The mixture A₅B₅C₅ in a one-dimensional trap, with contact forces

Five bosons A of mass 3, five bosons B of mass 1 and five bosons C of mass 6 move in ℝ, each with p²/2m + ½mx² (ħ = ω = 1). A pair at distance r has V = 0 for AA, V = −0.2δ(r) for AB, V = −0.1δ(r) for AC, V = 0.1δ(r) for BB, V = 0.2δ(r) for BC and V = 0.1δ(r) for CC. E is the ground-state energy.

Bounds, including those on the pairs' levels, are rounded outwards (lower ones down, upper ones up); a tiny safety margin can shift even round values. The gap and percentages come from the printed numbers.

The total mass is 15 + 5 + 30 = 50. Post's identity makes H − 1/2 a sum of pair terms ½wp² + ½kr² + V, with k = mm′/50 and w = (m + m′)²/(50mm′). For gδ(r) the lowest level is η√(wk), where 2Γ(¾ − η/2)/Γ(¼ − η/2) = −γ and γ = g/(w³k)^¼.
pair | number | k | w | √(wk) | γ | η | level ≥
AA | 10 | 9/50 | 2/25 | 0.1200 | 0 | 0.5000 | 0.0599
AB | 25 | 3/50 | 8/75 | 0.08000 | −2.1651 | −2.2937 | −0.1835
AC | 25 | 9/25 | 9/100 | 0.1800 | −0.78567 | −0.1074 | −0.0194
BB | 10 | 1/50 | 2/25 | 0.04000 | 1.7678 | 1.0498 | 0.0419
BC | 25 | 3/25 | 49/300 | 0.1400 | 1.3226 | 0.9687 | 0.1356
CC | 10 | 18/25 | 2/25 | 0.2400 | 0.7217 | 0.8115 | 0.1947
So E ≥ 0.5 + 10 × 0.0599 − 25 × 0.1835 − 25 × 0.0194 + 10 × 0.0419 + 25 × 0.1356 + 10 × 0.1947 = 1.7825.

The internal kinetic energy of A₅, B₅ and C₅ can be reshared, since any normalized mix of pᵢ − P/N, pⱼ − P′/N′ and two species' relative momentum is conjugate to r, with P and P′ their total momenta. A share s from N bosons of total mass M gives like pairs w = 4s/M, and n unlike pairs √w = Σ√(s(N − 1)²/Mn) + √((M + M′)²/50MM′n). A gives 0.079 (was 3/10) to AA, 0.332 (was 1/10) to AB and 0.589 (was 3/5) to AC; B gives 0.727 (was 3/10) to AB, 0.051 (was 1/10) to BB and 0.222 (was 3/5) to BC; C gives 0.571 (was 3/10) to AC, 0.099 (was 1/10) to BC and 0.33 (was 3/5) to CC (0.13 s to optimize).
pair | w, rounded down | √(wk) | γ | η | level ≥
AA | 0.079 × 4/15 ≥ 0.021066 | 0.06158 | 0 | 0.5000 | 0.0307
AB | [√(0.332 × 16/375) + √(0.727 × 16/125) + √(8/1875)]² ≥ 0.23950 | 0.1199 | −1.1804 | −0.5676 | −0.0681
AC | [√(0.589 × 16/375) + √(0.571 × 8/375) + √(9/2500)]² ≥ 0.10817 | 0.1973 | −0.68445 | −0.0080 | −0.0016
BB | 0.051 × 4/5 ≥ 0.040800 | 0.028566 | 2.9292 | 1.18307 | 0.0337
BC | [√(0.222 × 16/125) + √(0.099 × 8/375) + √(49/7500)]² ≥ 0.087235 | 0.1023 | 2.117 | 1.0994 | 0.1124
CC | 0.33 × 2/15 ≥ 0.044000 | 0.1780 | 1.130 | 0.9254 | 0.1647
Now E ≥ 0.5 + 10 × 0.0307 − 25 × 0.0681 − 25 × 0.0016 + 10 × 0.0337 + 25 × 0.1124 + 10 × 0.1647 = 3.8585.

From above take exp(−½Σar²), with a = 0.19 for AA, 0.12 for AB, 0.53 for AC, 0.0069 for BB, 0.054 for BC and 0.5 for CC. A pair has ⟨r²⟩ = (1/2)R and ⟨δ⟩ = 1/√(πR), where R is its resistance in a network of conductances a. Modes within A have stiffness 5 × 0.19 + 5 × 0.12 + 5 × 0.53 = 4.2, within B have stiffness 5 × 0.12 + 5 × 0.0069 + 5 × 0.054 = 0.9045 and within C have stiffness 5 × 0.53 + 5 × 0.054 + 5 × 0.5 = 5.42. Energies are rounded up.
pair | R | (1/4)a(1/m + 1/m′) | (1/4)kR | ⟨V⟩ | all such pairs
AA | 2/4.2 ≈ 0.4762 | 0.0317 | 0.0215 | 0 | 0.5320
AB | (4/5)/4.2 + (4/5)/0.9045 + 1/4.225 ≈ 1.312 | 0.0400 | 0.0197 | −0.0985 | −0.9700
AC | (4/5)/4.2 + (4/5)/5.42 + 1/14.18 ≈ 0.4086 | 0.0663 | 0.0368 | −0.0882 | 0.3725
BB | 2/0.9045 ≈ 2.211 | 0.0035 | 0.0111 | 0.0380 | 0.5260
BC | (4/5)/0.9045 + (4/5)/5.42 + 1/3.7962 ≈ 1.295 | 0.0158 | 0.0389 | 0.0992 | 3.8475
CC | 2/5.42 ≈ 0.3690 | 0.0417 | 0.0665 | 0.0929 | 2.0110
With the centre of mass, E ≤ 6.8190.

So 3.8585 ≤ E ≤ 6.8190. The gap 2.9605 is 35% of the trial state's Σ|⟨V⟩| = 8.46, and resharing closed 41% of Post's. Gaussians of the unrounded widths overshoot the reshared levels by totals of 0.0186 for AA, 0.8737 for AB, 0.4096 for AC, 0.2001 for BB, 1.0634 for BC and 0.2451 for CC, leaving 0.1500 for the trial state's extra kinetic energy and rounding. Attraction wins, as E is below the free 7.5.

Changing only AB gives:
V for AB | A's share to AB | Post | reshared | upper
0.2δ(r) | 0.078 | 8.580 | 8.850 | 11.045
−0.1δ(r) | 0.164 | 5.485 | 5.992 | 7.985
−0.4δ(r) | 0.632 | −12.355 | −1.660 | 4.066